Exact dimer ground states of the spin-(5/2, 5/2, ½) diamond chain

Each cell n ∈ ℤ has spins aₙ, bₙ and cₙ of lengths 5/2, 5/2 and ½ (ħ = 1), in that order. With Tₙ = aₙ + bₙ,

H = D + λV, D = Σₙ 0.5 Tₙ², V = Σₙ [cₙ·Tₙ₊₁ + cₙ·Tₙ].

Singlets on these dimers have energy 0. Bracket the range −λ₋ ≤ λ ≤ λ₊ in which no state is lower.

If C is a spin, or a sum of spins, outside a dimer of total spin T, and has length at most ℓ, then −r T²/2 ≤ C·T ≤ ℓ T²/2, with r = 1 for ℓ = ½ and ℓ + 1 otherwise, the triplet being the worst case. H ≥ 0 as long as each dimer's term in D pays for its terms in λV.

For λ > 0, the terms of V, grouped by dimer, obey (cₙ₋₁ + cₙ)·Tₙ ≥ −2 Tₙ²/2, so λ₊ ≥ 1/2.

Any state with ⟨λV⟩ < 0 wins once |λ| > ⟨D⟩/|⟨V⟩|. Trial states that gained little or nothing are left out. As a product state that repeats every two cells, couple a₁ with b₁ to a singlet, so that ⟨a₁·b₁⟩ = −35/4; couple a₂ + c₂ (spin 3) with b₂ to total spin ½, pointing down, so that ⟨a₂·b₂⟩ = −25/3, ⟨b₂·c₂⟩ = −5/3, ⟨aᶻ₂⟩ = −10/9, ⟨cᶻ₂⟩ = −2/9 and ⟨bᶻ₂⟩ = 5/6; point c₁ up. Per cell this has ⟨D⟩ = 5/24 and ⟨V⟩ = −5/18, so λ₊ ≤ 3/4. The best state of a finite run, with singlets and unpolarized lone spins elsewhere, gives λ₊ ≤ 1/2 on c₁…c₂ (total spin 0). So λ₊ = 1/2 exactly. The upper bound comes from the finite run c₁…c₂, by a separate certificate that is not printed.

For λ < 0, the terms of −V, grouped by dimer, obey −(cₙ₋₁ + cₙ)·Tₙ ≥ −Tₙ²/2, so λ₋ ≥ 1.

As a product state that repeats every cell, point a₁, b₁, c₁ up. Per cell this has ⟨D⟩ = 15 and ⟨V⟩ = 5, so λ₋ ≤ 3. Finite runs give λ₋ ≤ 2 on a₁b₁c₁ (total spin 3/2) and 1 on c₁…c₂ (2). So λ₋ = 1 exactly. The upper bound comes from the finite run c₁…c₂, by a separate certificate that is not printed.